Weighted clusters for the spin-1/2 XY model on the square-hexagon-dodecagon lattice with the diameters of its hexagons, J = (1, 1, 1, 1), Δ = 0

Spins 1/2 sit on the infinite square-hexagon-dodecagon lattice with the diameters of its hexagons. Its 2D cell has twelve sites (A1 to A12), and A8(0,1) is A8 shifted by (0,1) cells. Each cell's 24 bonds form four symmetry classes:
class 1, J₁ = 1: A1–A12, A2–A7, A3–A11, A4–A5, A6–A10, A8–A9 (making dimers)
class 2, J₂ = 1: A1–A8(0,1), A2–A4, A3–A6(1,0), A5–A7, A9–A12(0,−1), A10–A11(−1,0) (making dimers)
class 3, J₃ = 1: A1–A2, A3–A7, A4–A10, A5–A9, A6–A8, A11–A12 (making dimers)
class 4, J₄ = 1: A1–A3, A2–A11, A4–A8, A5–A6, A7–A12, A9–A10 (diameters, making dimers)
H = Σ J (SˣᵢSˣⱼ + SʸᵢSʸⱼ + Δ SᶻᵢSᶻⱼ) counts each bond once, with Δ = 0 and ħ = 1. Bound the ground-state energy per site, e.

Bounds are rounded outwards (lower ones down, upper ones up). Gaps and percentages come from the printed numbers.

Let t₁, t₂, t₃, t₄ be the means of ⟨SˣSˣ + SʸSʸ⟩ over each class and z₁, z₂, z₃, z₄ those of ⟨SᶻSᶻ⟩ over each class. Then e = 0.5 t₁ + 0.5 t₂ + 0.5 t₃ + 0.5 t₄. One bond splits by its total Sᶻ, with levels −0.5, 0.5, 0. Term by term, e ≥ −2 × 0.5 = −1.0000.

Any state bounds e from above. These repeat a unit along the given cell vectors, perhaps with commuting or disjoint gates on top, so that interval arithmetic can evaluate them on the infinite lattice.
optimized unit | repeated by | e ≤
twelve unentangled spins | (1,0) (0,1) | −0.5 + 10⁻⁶
twelve spins with 24 commuting gates exp(−iθSᶻSᶻ), one a bond, in local axes | (1,0) (0,1) | −0.5395
two 12-site clusters | (1,0) (1,−2) | −0.5419
two 12-site clusters joined by four 4-site gates | (1,0) (1,−2) | −0.5493

For Anderson's cluster bound, spread one cell's total couplings, 6 for t₁, 6 for t₂, 6 for t₃, 6 for t₄, 0 for z₁, 0 for z₂, 0 for z₃ and 0 for z₄, over the matching terms in a cluster, to make an operator W. Averaged over its symmetry copies, ⟨W⟩ = 12e in the ground state, so e ≥ λ/12 for its lowest eigenvalue λ. The weights can be tuned, and other terms added with weights that cancel over equivalent places, since neither changes that average. These are five of 38 clusters tried with tuned weights, each the best trade-off of bound and simplicity in its size range, except II, picked as a weaker contrast:
I, A1 with its four neighbours and two further sites: A1, A12, A2, A8(0,1), A3, A11, A9(0,1)
II, a square with four of its eight neighbours: A1, A12, A9(0,1), A8(0,1), A2, A11, A5(0,1), A6(0,1)
III, A1 with its four neighbours and four further sites: A1, A12, A2, A8(0,1), A3, A11, A7, A9(0,1), A4
IV, a square with its six neighbours and two further sites: A1, A2, A7, A3, A11, A12, A4, A5, A6(1,0), A8(0,1), A9(0,1), A10(1,0)
V, a class-2 bond with its six neighbours and six further sites: A1, A8(0,1), A12, A9(0,1), A2, A6(0,1), A3, A4(0,1), A11, A5(0,1), A7, A10(0,1), A4, A3(−1,1)

The table has certified lower bounds on e, with the number of free weights in brackets. The gap is from a row's best bound to the best trial state's energy, relative to that energy's magnitude, 0.5493.
cluster | sites | bonds by class | equal weights | tuned weights | added pair terms | added four-site terms | gap | seconds
I | 7 | 3+2+2+2 | −0.6075 | −0.5950 (10) | −0.5885 (22) | −0.5879 (103) | 7.0% | 0.3
II | 8 | 2+2+4+2 | −0.6548 | none free | none free | none free | 19% | 0.1
III | 9 | 4+3+3+3 | −0.5892 | −0.5780 (18) | −0.5767 (48) | not run | 5.0% | 0.4
IV | 12 | 6+6+3+3 | −0.5885 | −0.5699 (2) | none free | not run | 3.8% | 0.5
V | 14 | 6+4+6+6 | −0.5834 | −0.5673 (16) | −0.5651 (52) | not run | 2.9% | 14
On V, tuned weights close 47% of the gap from −0.5834 and added pair terms 6.5%. The 7 sites of I beat the 8 of II by 0.0669.

Number the sites of IV from 1 to 12. Each row's terms share its weight evenly.
for | terms | equal weight | mean in a ground state of that W | tuned weight
t₁ | 1–6, 2–3, 4–5 | 3 | −0.262 | 7.1
t₁ | 7–8, 9–12, 10–11 | 3 | −0.397 | −1.1
t₂ | 1–10, 2–7, 3–8, 4–9, 5–12, 6–11 | 6 | −0.243 | 6
t₃ | 1–2, 3–4, 5–6 | 6 | −0.303 | 6
t₄ | 1–4, 2–5, 3–6 | 6 | −0.303 | 6
z₁ | 1–6, 2–3, 4–5 | 0 | −0.033 | −1.3
z₁ | 7–8, 9–12, 10–11 | 0 | −0.149 | 1.3
z₂ | 1–10, 2–7, 3–8, 4–9, 5–12, 6–11 | 0 | −0.038 | 0
z₃ | 1–2, 3–4, 5–6 | 0 | −0.067 | 0
z₄ | 1–4, 2–5, 3–6 | 0 | −0.067 | 0
Equal weights let t₁ be −0.397 on 7–8 but −0.262 on the equivalent 1–6. Tuning gives these two terms the weights −0.37 and 2.4, and both means become −0.286 in a mixture of the tuned W's lowest states. For total Sᶻ = 0, 1, 2, 3, 4, W's lowest levels are −6.8387, −6.7668, −6.5402, −6.0966, −5.0645, and no other sector goes below the least of them. With these rounded weights, interval Cholesky factorization proves W ≥ −6.8387, so e ≥ −0.5699.

The best lower bound is the table's entry for V with added pair terms, whose certificate isn't printed. So −0.5651 ≤ e ≤ −0.5493, which is 0.0493 to 0.0651 below the unentangled state's −0.5. Quantum Monte Carlo on 768 sites at temperature 1/40 gives an uncertified −0.5524 ± 0.0002, 80% of the way from the lower bound to the upper.
uncertified mean | optimum of cluster V | best trial state | difference × coefficient in e
t₁ | −0.2840 | −0.2838 | 0.0001
t₂ | −0.2791 | −0.2591 | 0.0100
t₃ | −0.2823 | −0.2779 | 0.0022
t₄ | −0.2847 | −0.2779 | 0.0034
z₁ | −0.0466 | −0.0443 | 0.0000
z₂ | −0.0454 | −0.0389 | 0.0000
z₃ | −0.0464 | −0.0430 | 0.0000
z₄ | −0.0475 | −0.0430 | 0.0000
The last column adds up to 0.0157, which differs from cluster V's gap of 0.0158 owing to rounding.

Retuning cluster IV, without added terms, at other values of Δ gives these bounds, beside some of its uncertified means:
Δ | e ≥ | z₁ | z₂ | z₃ | z₄
−0.6 | −0.5221 | −0.03 | −0.03 | −0.03 | −0.03
−0.4 | −0.5360 | −0.04 | −0.04 | −0.04 | −0.04
−0.2 | −0.5518 | −0.04 | −0.04 | −0.04 | −0.04
0.2 | −0.5905 | −0.06 | −0.05 | −0.06 | −0.06
0.4 | −0.6142 | −0.06 | −0.06 | −0.06 | −0.06
0.8 | −0.6754 | −0.10 | −0.09 | −0.10 | −0.10
Used as a trial state at another Δ, the original ground state has energy e + (0.5 z₁ + 0.5 z₂ + 0.5 z₃ + 0.5 z₄)(Δ), which can't be below that row's bound. Since e ≤ −0.5493, Δ = 0.8 gives 0.5 z₁ + 0.5 z₂ + 0.5 z₃ + 0.5 z₄ ≥ (−0.6754 + 0.5493)/0.8 ≥ −0.158 and Δ = −0.6 gives 0.5 z₁ + 0.5 z₂ + 0.5 z₃ + 0.5 z₄ ≤ (−0.5221 + 0.5493)/(−0.6) ≤ −0.045.